A particle in a floor plan of nine rectangles

· · A ·
B C D ·
E F G H
· I · ·

The columns are 2, 4, 2 and 1 wide, and the rows, from the top, 2, 1, 3 and 3 high. Bound the lowest eigenvalue λ of the continuum −∇² in the lettered region, with ψ = 0 on its walls. How is the kinetic energy shared between the directions?

Bounds, including the ranges in percent, are rounded outwards (lower ones down, upper ones up). Gaps and those ranges come from the printed bounds.

Enlarging the region lowers λ, so the enclosing 9×9 box gives λ ≥ π²(1/81 + 1/81) ≥ 0.2436. Rounding it into a disc of the same area 51 also lowers it (Faber–Krahn), so λ ≥ 2.4048²π/51 ≥ 0.3562. Along a wall-to-wall chord of length ℓ, the kinetic energy is at least π²/ℓ² per unit probability. Summed over the axis-parallel chords through a point, 1/ℓ² is 1/81 + 1/49 = 130/3969 in F; 1/64 + 1/49 = 113/3136 in C; 1/81 + 1/36 = 13/324 in G; 1/64 + 1/36 = 25/576 in D; 1/81 + 1/16 = 97/1296 in E; 1/64 + 1/16 = 5/64 in B; and no less in A, H and I. So λ ≥ 130π²/3969 ≥ 0.3232.

The inscribed 8×4 rectangle BCDEFG gives λ ≤ 5π²/64 ≤ 0.7711. A better trial state mixes the normalized ground states of three rectangles, each extended by zero: u₁ on BCDEFG (8×4, level 0.7711), u₂ on CFI (4×7, level 0.8183) and u₃ on EFGH (9×3, level 1.219). Where they overlap, (∫uᵢuⱼ, ∫∇uᵢ·∇uⱼ) is (0.591, 0.211) for u₁u₂; (0.871, 0.644) for u₁u₃; (0.573, 0.186) for u₂u₃. These are rounded to the safe side, and ψ = 10u₁ + 10u₂ + u₃ has ∫ψ² ≥ 348.08 and ∫|∇ψ|² ≤ 218.959, so λ ≤ 0.6291.

Hersch's method gives each shared edge its own number p, and adds p∫ψ² over that edge to the energy on one side and −p∫ψ² on the other, which changes nothing in total. Each rectangle then separates into intervals with these Robin coefficients at their ends (∞ at walls), and λ is at least the lowest rectangle's level. The table gives each interval's two coefficients and its ground state, with rounded constants and coordinates measured within the rectangle, and adds up the exact levels, each rounded down.

rectangle | x ends: ground state | y ends: ground state | level ≥
A | (∞, ∞): sin(πx/2) | (−1.41, ∞): sinh(1.40(2−y)) | 2.467 − 1.959 = 0.508
B | (∞, −0.19): sin(0.641x) | (−0.97, ∞): sin(0.299(1−y)) | 0.411 + 0.089 = 0.500
C | (0.19, −0.11): sinh(0.0285x + 0.15) | (−0.83, ∞): sin(0.702(1−y)) | −0.001 + 0.492 = 0.491
D | (0.11, ∞): sin(0.850(2−x)) | (−0.7, 1.41): sinh(0.474(1−y) + 0.35) | 0.722 − 0.225 = 0.497
E | (∞, −0.6): sinh(0.395x) | (∞, 0.97): sin(0.814y) | −0.157 + 0.663 = 0.506
F | (0.6, 0.44): cos(0.434x − 0.94) | (0.44, 0.83): sin(0.552(3−y) + 0.59) | 0.188 + 0.304 = 0.492
G | (−0.44, 1.19): sinh(0.316(2−x) + 0.27) | (∞, 0.7): sin(0.770y) | −0.100 + 0.592 = 0.492
H | (−1.19, ∞): sinh(0.769(1−x)) | (∞, ∞): sin(πy/3) | −0.593 + 1.096 = 0.503
I | (∞, ∞): sin(πx/4) | (∞, −0.44): sinh(0.337y) | 0.616 − 0.114 = 0.502

Hence λ ≥ 0.491, set by C. Subdividing tightens this. Each row below uses the optimal p on its grid for the lower bound, and Rayleigh–Ritz with piecewise biquadratic functions for the upper one. Graded parts grow as 1:3:5:… from both ends.

parts per side | numbers p | functions | lower | upper | gap/upper | time
1 | 10 | 21 | 0.495 | 0.550 | 10% | 8 ms
2 equal | 56 | 113 | 0.506 | 0.545 | 7.2% | 20 ms
4 equal | 256 | 513 | 0.521 | 0.541 | 3.7% | 30 ms
8 equal | 1088 | 2177 | 0.5303 | 0.5390 | 1.6% | 0.1 s
8 graded | 1088 | 2177 | 0.5342 | 0.5382 | 0.74% | 0.1 s
16 graded | 4480 | 8961 | 0.5368 | 0.5381 | 0.24% | 0.6 s

The certificate's 0.491 closes 74% of the gap between Faber–Krahn's 0.3562 and the upper bound 0.5381.

Let T be the ground state's kinetic energy along the x axis. Multiplying that term by t is the same as dividing lengths along the axis by √t, and the new level is at most 0.5381 + (t − 1)T.

t | lower | upper | hence
0.25 | 0.31653 | 0.31731 | T ≤ 0.296
0.64 | 0.4451 | 0.4468 | T ≤ 0.259
0.81 | 0.4905 | 0.4924 | T ≤ 0.251
1.21 | 0.5817 | 0.5838 | T ≥ 0.207
1.44 | 0.6274 | 0.6296 | T ≥ 0.202
4 | 1.0248 | 1.0273 | T ≥ 0.162

With 0.5368 ≤ λ ≤ 0.5381, T is 38% to 47% of λ along x (the best trial state has 42.5%).